Glauber dynamics of the Ising ferromagnet in a field on the sawtooth chain

Every site of the sawtooth chain (each base site has 2 base bonds and 2 slanted bonds; each tip site has 2 slanted bonds) has a spin + or −. A configuration's weight has a factor 5/3 per base bond with equal spins, 4/3 per slanted bond with equal spins and 3 per +. At rate 1 each site is redrawn given the rest. Bound the generator's least nonzero decay rate Δ, for all large periodic systems whose length is a multiple of 6 cells.

All bounds and ranges are rounded outwards (lower limits down, upper ones up). The percentage width comes from the printed bounds.

Dobrushin's bound. A one-site difference between two coupled copies heals at rate 1. It spreads to a neighbour no faster than its influence, the total variation by which it changes that neighbour's law. So Δ ≥ 1 − Σ influence. Throughout, outside neighbours are treated as independent, even if shared or adjacent, which only adds cases. A site's law, as one neighbour (the partner) changes, with one row for each value of its odds:
other neighbours | odds +:− without the partner | P(+) if the partner is +, − | influence (decimals rounded up)
base site, base bond (largest only):
base +, slanted +− | 5:1 | 25/28, 3/4 | 1/7
base +, slanted −− | 45:16 | 75/91, 27/43 | 768/3913
base −, slanted ++ | 16:5 | 16/19, 48/73 | 256/1387
base −, slanted +− | 9:5 | 3/4, 27/52 | 3/13
base −, slanted −− | 81:80 | 27/43, 243/643 | 0.2500
base site, slanted bond (largest only):
base ++, slanted − | 25:4 | 25/28, 75/91 | 25/364
base +−, slanted + | 4:1 | 16/19, 3/4 | 7/76
base +−, slanted − | 9:4 | 3/4, 27/43 | 21/172
base −−, slanted + | 36:25 | 48/73, 27/52 | 525/3796
base −−, slanted − | 81:100 | 27/52, 243/643 | 0.1414
tip site, slanted bond:
slanted + | 4:1 | 16/19, 3/4 | 7/76
slanted − | 9:4 | 3/4, 27/43 | 21/172
With the largest influences rounded up, weighting base and tip sites 2:1 multiplies each term by the neighbour's weight over the site's, and 1 − max(2·1/4 + 1·21/172, 4·0.1414) gives Δ ≥ 65/172.

Pairs. Minus the generator is a sum H of projectors hₓ = 1 − (conditional average over site x), which commute unless adjacent, so H² ≥ H + Σ{h,h′} over bonds. Also {h,h′} ≥ −c(th + h′/t) for any t > 0, with c the two sites' maximal correlation given the rest. The largest distinct values:
bond | their odds without each other | joint weights | c²
base | 45:16, 81:80 | [[18225,10800], [3888,6400]] | 0.0491
base | 9:5, 9:5 | [[81,27], [27,25]] | 1296²/(108·52·108·52) = 9/169
base | 9:5, 81:80 | [[729,432], [243,400]] | 186624²/(1161·643·972·832) = 0.0577
base | 81:80, 81:80 | [[6561,3888], [3888,6400]] | 0.0625
slanted | 9:4, 9:4 | [[81,27], [27,16]] | 567²/(108·43·108·43) = 0.01491
slanted | 36:25, 9:4 | [[1296,432], [675,400]] | 226800²/(1728·1075·1971·832) = 0.01689
slanted | 81:100, 4:1 | [[1296,243], [1200,400]] | 226800²/(1539·1600·2496·643) = 0.01302
slanted | 81:100, 9:4 | [[729,243], [675,400]] | 127575²/(972·1075·1404·643) = 0.01725
So c ≤ 1/4 on base bonds and 0.1314 on slanted bonds. Then weighting base and tip sites 7:3 multiplies each term by the neighbour's weight over the site's, and 1 − max(2·1/4 + (6/7)·0.1314, (14/3)·0.1314) gives Δ ≥ 0.3868.

The coefficient of h may depend on the other sites, which h leaves alone. An exact check shows {h,h′} + ah + a′h′ ≥ 0 with these a, listed by the site's odds without its partner, for partner +, −:
base site, base bond: 80:9 → 0.13, 0.03; 81:80 → 0.4, 0.23; 5:1 → 0.21, 0.04; 45:16 → 0.27, 0.07; 16:5 → 0.24, 0.08; 9:5 → 0.3, 0.17
base site, slanted bond: 100:9 → 0.08, −0.07; 25:4 → 0.09, −0.06; 4:1 → 0.08, −0.02; 9:4 → 0.11, −0.02; 36:25 → 0.13, −0.05; 81:100 → 0.13, −0.01
tip site, slanted bond: 4:1 → 0.21, 0.1; 9:4 → 0.32, 0.21
Over its bonds, a site's a add up, for example, to 2·0.13 + 2·0.08 = 0.42 amid base ++, slanted ++ (base); 2·0.21 − 0.07 + 0.09 = 0.44 amid base ++, slanted +− (base); 0.03 + 0.24 + 2·0.08 = 0.43 amid base +−, slanted ++ (base); 0.04 + 0.3 − 0.02 + 0.11 = 0.43 amid base +−, slanted +− (base); 0.4 + 0.07 − 2·0.02 = 0.43 amid base +−, slanted −− (base); 2·0.08 + 2·0.13 = 0.42 amid base −−, slanted ++ (base); 0.1 + 0.32 = 0.42 amid slanted +− (tip). The largest possible sum is 0.44, so Δ ≥ 0.56.

Clusters. A semidefinite program shares the products in H² among the bonds and the connected sets of k sites, so that each set's Σb{h,h′} + Σah is ≥ 0 for every boundary. Then Δ ≥ 1 − Σa, summed over the sets that contain a site.
k | shapes | boundary cases | Δ ≥ (each a constant) | Δ ≥ (each a depends on the neighbours) | unknowns in the latter | seconds
2 | 2 | 33 | 0.387 | 0.593 | 28 | 0.03
3 | 4 | 163 | 0.432 | 0.635 | 122 | 0.3
4 | 5 | 448 | 0.481 | 0.651 | 230 | 4
Without the positive products of non-neighbours, k = 4 gives 0.616.

Upper bound. Δ ≤ ⟨H²⟩/⟨H⟩ for any test function. Take Σεₓuₓ, with u = 1, −1 on +, − and ε of one sign, of size 3:1 on base and tip sites. With dₓ = hₓuₓ, the ratio is 1 + 2Σ_bonds Re(ε*ε′)⟨dd′⟩/Σ_sites |ε|²⟨d²⟩. Each average lies between its extremes over all boundary conditions of a surrounding patch:
patch | ⟨d²⟩ base | ⟨d²⟩ tip | ⟨dd′⟩ base | ⟨dd′⟩ slanted | Δ ≤
7 sites (0.02 s) | 0.349 to 0.438 | 0.575 to 0.591 | −0.0639 to −0.0433 | −0.0434 to −0.0341 | 0.738
10 sites (0.02 s) | 0.356 to 0.373 | 0.576 to 0.582 | −0.0511 to −0.0445 | −0.0368 to −0.0349 | 0.691
14 sites (0.05 s) | 0.358 to 0.361 | 0.577 to 0.5778 | −0.0462 to −0.0452 | −0.0354 to −0.035 | 0.678
20 sites (0.9 s) | 0.3584 to 0.3586 | 0.57713 to 0.57716 | −0.04539 to −0.04534 | −0.03514 to −0.03512 | 0.675
Per cell, the last is 1 + (−18·0.04534 − 12·0.03512)/(9·0.3586 + 0.57716). So 0.651 ≤ Δ ≤ 0.675, a width of 3.6% of the upper bound.